Two strictly correlated electrons in a dot of 14 squares

In the continuous plane, the density ρ is constant on unit squares, listed with their lowest corners: A (1,0) 0.1, B (5,0) 0.05, C (1,1) 0.2, D (2,1) 0.25, E (3,1) 0.25, F (4,1) 0.1, G (5,1) 0.05, H (0,2) 0.1, J (1,2) 0.2, K (2,2) 0.3, L (4,2) 0.15, M (0,3) 0.05, P (1,3) 0.15, Q (1,4) 0.05. Pairs at distance d repel with w = 1/d. V is the least mean repulsion of any plan, a joint distribution of the 2 positions with density ρ.

Bounds on V are rounded outwards (lower ones down, upper ones up). Gaps come from the printed numbers.

With ∫rρ = (5.05, 4.15) and ∫r²ρ ≈ 26.6333, the mean d² of a pair is at most 2(26.6333 − 42.725/2) ≈ 10.542, which would need a fixed centre of mass. As w is falling and convex in d², V ≥ 0.307.

A plan on cell centres becomes a continuous one, with the same distances, when all particles slide together across their cells. This one gives V ≤ 0.392:
probability | cells | d² | repulsion, rounded
0.1 | AK | 5 | 0.447
0.05 | BK | 13 | 0.277
0.05 | CF | 9 | 0.333
0.15 | CL | 10 | 0.316
0.05 | DM | 8 | 0.354
0.15 | DP | 5 | 0.447
0.05 | DQ | 10 | 0.316
0.05 | EH | 10 | 0.316
0.2 | EJ | 5 | 0.447
0.05 | FK | 5 | 0.447
0.05 | GK | 10 | 0.316
0.05 | HK | 4 | 0.500

For a lower bound, take any plan and round each coordinate up or down at random, independently and without bias, to a mesh of spacing h. That adds a variance of h²/6 on average, so if w″ ≤ κ the repulsion rises by at most κh²/6 for each pair and axis, or κh²/3 in all. Lowering 1/d to (3c² − d²)/(2c³) for d < c makes κ = 2/c³. Whatever the plan, each cell's weight goes equally to its corners, giving node occupations m. So for any potential u on the nodes, the rounded plan costs at least the mesh bound, Σmu + min(repulsion − Σu), minimized over all their configurations. For h = 1 and c = 2.7, with an optimal u rounded:
y = 0, x = 1, 2, 5, 6: m = 0.025, 0.025, 0.0125, 0.0125; u = 0.106, 0.136, 0.039, 0
y = 1, x = 1, 2, 3, 4, 5, 6: m = 0.075, 0.1375, 0.125, 0.0875, 0.05, 0.025; u = 0.182, 0.257, 0.232, 0.155, 0.08, 0.019
y = 2, x = 0, 1, 2, 3, 4, 5, 6: m = 0.025, 0.125, 0.2375, 0.2, 0.125, 0.075, 0.0125; u = 0.099, 0.213, 0.296, 0.307, 0.193, 0.11, 0.026
y = 3, x = 0, 1, 2, 3, 4, 5: m = 0.0375, 0.125, 0.1625, 0.075, 0.0375, 0.0375; u = 0.082, 0.194, 0.269, 0.244, 0.168, 0.093
y = 4, x = 0, 1, 2: m = 0.0125, 0.0625, 0.05; u = 0.043, 0.118, 0.149
y = 5, x = 1, 2: m = 0.0125, 0.0125; u = 0.043, 0.065
Rounded down, Σmu is 0.4119 and the minimum is −0.073, with particles at (1, 2) and (5, 2).

Finer meshes, with upper bounds from sliding plans across cells of side h (the best of which stands for V in gap/V), give
h | nodes | c | mesh bound | κh²/3, rounded up | V ≥ | V ≤ | gap/V | time
1 | 28 | 2.7 | 0.338 | 0.034 | 0.304 | 0.392 | 24% | 0.02 s
1/2 | 83 | 2.6 | 0.3508 | 0.0095 | 0.3413 | 0.3685 | 7.5% | 0.04 s
1/3 | 166 | 2.5 | 0.3553 | 0.0048 | 0.3505 | 0.3642 | 3.8% | 0.08 s
1/4 | 277 | 2.4 | 0.3579 | 0.0031 | 0.3548 | 0.3629 | 2.2% | 0.2 s
1/6 | 583 | 2.3 | 0.3598 | 0.0016 | 0.3582 | 0.3618 | 1.0% | 0.7 s
1/8 | 1001 | 2.3 | 0.36002 | 0.00086 | 0.35916 | 0.36147 | 0.64% | 2 s

Averages over the finest plan (uncertified):
one electron in | its partner's position | distance
A, around (1.5, 0.5) | (2.5, 2.7) | 2.5
B, around (5.5, 0.5) | (2.4, 2.3) | 3.7
C, around (1.5, 1.5) | (4.0, 2.5) | 2.8
D, around (2.5, 1.5) | (1.8, 3.6) | 2.8
E, around (3.5, 1.5) | (1.2, 2.6) | 2.6
F, around (4.5, 1.5) | (1.8, 2.3) | 2.9
G, around (5.5, 1.5) | (2.2, 2.1) | 3.4
H, around (0.5, 2.5) | (3.1, 1.9) | 2.7
J, around (1.5, 2.5) | (4.0, 1.5) | 2.7
K, around (2.5, 2.5) | (2.7, 1.0) | 2.8
L, around (4.5, 2.5) | (1.7, 1.6) | 3.0
M, around (0.5, 3.5) | (2.7, 1.8) | 2.9
P, around (1.5, 3.5) | (2.7, 1.2) | 2.6
Q, around (1.5, 4.5) | (2.3, 1.6) | 3.1